Local energies for Rydberg atoms with blockade on the complete bipartite graph of 2 + 3 sites

The bonds ⟨ij⟩ are 1–3, 1–4, 1–5, 2–3, 2–4, 2–5. Each atom is 0 or 1 (excited, at energy δ), and bonded atoms are never both excited. Each allowed flip has amplitude −g. Enclose the lowest eigenvalue E₀ for
  (a) g = 1; δ = −6
  (b) g = 1 on sites 1, 2 and 2 elsewhere; δ = −6 on sites 1, 2 and −1 elsewhere
  (c) g = 1; δ = 4 on sites 1, 2 and −4 elsewhere

Bounds are rounded outwards (lower ones down, upper ones up). Percentages come from the rounded numbers as printed.

(a) No off-diagonal element is positive, so by Perron–Frobenius some ground state is nonnegative and has every symmetry. Up to the site permutations (3 4 5), (1 2) and (3 4), the amplitudes (with their weights) are ψ₁ on 00000 (1), ψ₂ on 10000 (2), ψ₃ on 00100 (3), ψ₄ on 11000 (1), ψ₅ on 00110 (3), ψ₆ on 00111 (1). The weight w counts the configurations that share an amplitude. H is symmetric for the squared norm Σ wψ², and ⟨H⟩ = Σ wψ(Hψ)/Σ wψ². On the amplitudes, H acts as
  (Hψ)₁ = −2ψ₂ − 3ψ₃
  (Hψ)₂ = −ψ₁ − 6ψ₂ − ψ₄
  (Hψ)₃ = −ψ₁ − 6ψ₃ − 2ψ₅
  (Hψ)₄ = −2ψ₂ − 12ψ₄
  (Hψ)₅ = −2ψ₃ − 12ψ₅ − ψ₆
  (Hψ)₆ = −3ψ₅ − 18ψ₆
The row sums are −5, −8, −9, −14, −15, −21, so E₀ ≥ −21 (Gershgorin).

For any positive ψ, the lowest level is a weighted average of the entry-by-entry ratios Hψ/ψ, as the overlap of ψ with that nonnegative ground state shows. So the least ratio is a lower bound (Barta), while ⟨H⟩ is an upper bound. ψ = (1, 1, 1, 1, 1, 4) gives Hψ = (−5, −8, −9, −14, −18, −75), with ratios −5, −8, −9, −14, −18, −18.75. The least gives E₀ ≥ −75/4 = −18.75, and ⟨H⟩ = (−5 − 16 − 27 − 14 − 54 − 300)/(1 + 2 + 3 + 1 + 3 + 16) = −16.

ψ = (1, 1, 1, 1, 3, 17) gives Hψ = (−5, −8, −13, −14, −55, −315), with ratios of about −5, −8, −13, −14, −18.33, −18.53. The least gives E₀ ≥ −315/17 ≥ −18.5295, and ⟨H⟩ = (−5 − 16 − 39 − 14 − 495 − 5355)/(1 + 2 + 3 + 1 + 27 + 289) = −5924/323 ≤ −18.3405.

ψ = (1, 1, 2, 1, 11, 67) gives Hψ = (−8, −8, −35, −14, −203, −1239), with ratios of about −8, −8, −17.5, −14, −18.45, −18.49. The least gives E₀ ≥ −1239/67 ≥ −18.4926, and ⟨H⟩ = (−8 − 16 − 210 − 14 − 6699 − 83013)/(1 + 2 + 12 + 1 + 363 + 4489) ≤ −18.4798.

Hence −18.4926 ≤ E₀ ≤ −18.4798, a gap of 2.7% of the trial energy's depth below the best unsymmetrized configuration (at −18). Numerically (uncertified) E₀ ≈ −18.4868, so the upper bound has 55% of the slack.

(b) Now
  (Hψ)₁ = −2ψ₂ − 6ψ₃
  (Hψ)₂ = −ψ₁ − 6ψ₂ − ψ₄
  (Hψ)₃ = −2ψ₁ − ψ₃ − 4ψ₅
  (Hψ)₄ = −2ψ₂ − 12ψ₄
  (Hψ)₅ = −4ψ₃ − 2ψ₅ − 2ψ₆
  (Hψ)₆ = −6ψ₅ − 3ψ₆
The row sums are −8, −8, −7, −14, −8, −9, so E₀ ≥ −14.

ψ = (1, 1, 1, 5, 1, 1) gives Hψ = (−8, −12, −7, −62, −8, −9), with ratios −8, −12, −7, −12.4, −8, −9. The least gives E₀ ≥ −62/5 = −12.4, and ⟨H⟩ = (−8 − 24 − 21 − 310 − 24 − 9)/(1 + 2 + 3 + 25 + 3 + 1) = −396/35 ≤ −11.3142.

ψ = (1, 3, 1, 18, 1, 1) gives Hψ = (−12, −37, −7, −222, −8, −9), with ratios of about −12, −12.33, −7, −12.33, −8, −9. The least gives E₀ ≥ −37/3 ≥ −12.3334, and ⟨H⟩ = (−12 − 222 − 21 − 3996 − 24 − 9)/(1 + 18 + 3 + 324 + 3 + 1) = −12.24.

ψ = (3, 13, 1, 79, 1, 1) gives Hψ = (−32, −160, −11, −974, −8, −9), with ratios of about −10.67, −12.31, −11, −12.33, −8, −9. The least gives E₀ ≥ −974/79 ≥ −12.3292, and ⟨H⟩ = (−96 − 4160 − 33 − 76946 − 24 − 9)/(9 + 338 + 3 + 6241 + 3 + 1) ≤ −12.3226.

Hence −12.3292 ≤ E₀ ≤ −12.3226, a gap of 2.0% of the trial energy's depth below the best unsymmetrized configuration (at −12). Numerically E₀ ≈ −12.32548, so the lower bound has 56% of the slack.

(c) Now
  (Hψ)₁ = −2ψ₂ − 3ψ₃
  (Hψ)₂ = −ψ₁ + 4ψ₂ − ψ₄
  (Hψ)₃ = −ψ₁ − 4ψ₃ − 2ψ₅
  (Hψ)₄ = −2ψ₂ + 8ψ₄
  (Hψ)₅ = −2ψ₃ − 8ψ₅ − ψ₆
  (Hψ)₆ = −3ψ₅ − 12ψ₆
The row sums are −5, 2, −7, 6, −11, −15, so E₀ ≥ −15.

ψ = (1, 1, 1, 1, 1, 3) gives Hψ = (−5, 2, −7, 6, −13, −39), with ratios −5, 2, −7, 6, −13, −13. The least gives E₀ ≥ −13, and ⟨H⟩ = (−5 + 4 − 21 + 6 − 39 − 117)/(1 + 2 + 3 + 1 + 3 + 9) = −172/19 ≤ −9.0526.

ψ = (1, 1, 1, 1, 3, 12) gives Hψ = (−5, 2, −11, 6, −38, −153), with ratios of about −5, 2, −11, 6, −12.67, −12.75. The least gives E₀ ≥ −51/4 = −12.75, and ⟨H⟩ = (−5 + 4 − 33 + 6 − 342 − 1836)/(1 + 2 + 3 + 1 + 27 + 144) = −1103/89 ≤ −12.3932.

ψ = (2, 1, 5, 1, 20, 84) gives Hψ = (−17, 1, −62, 6, −254, −1068), with ratios of about −8.5, 1, −12.4, 6, −12.7, −12.71. The least gives E₀ ≥ −89/7 ≥ −12.7143, and ⟨H⟩ = (−34 + 2 − 930 + 6 − 15240 − 89712)/(4 + 2 + 75 + 1 + 1200 + 7056) = −4814/379 ≤ −12.7018.

Hence −12.7143 ≤ E₀ ≤ −12.7018, a gap of 1.8% of the trial energy's depth below the best unsymmetrized configuration (at −12). Numerically E₀ ≈ −12.7082, so the upper bound has 51% of the slack.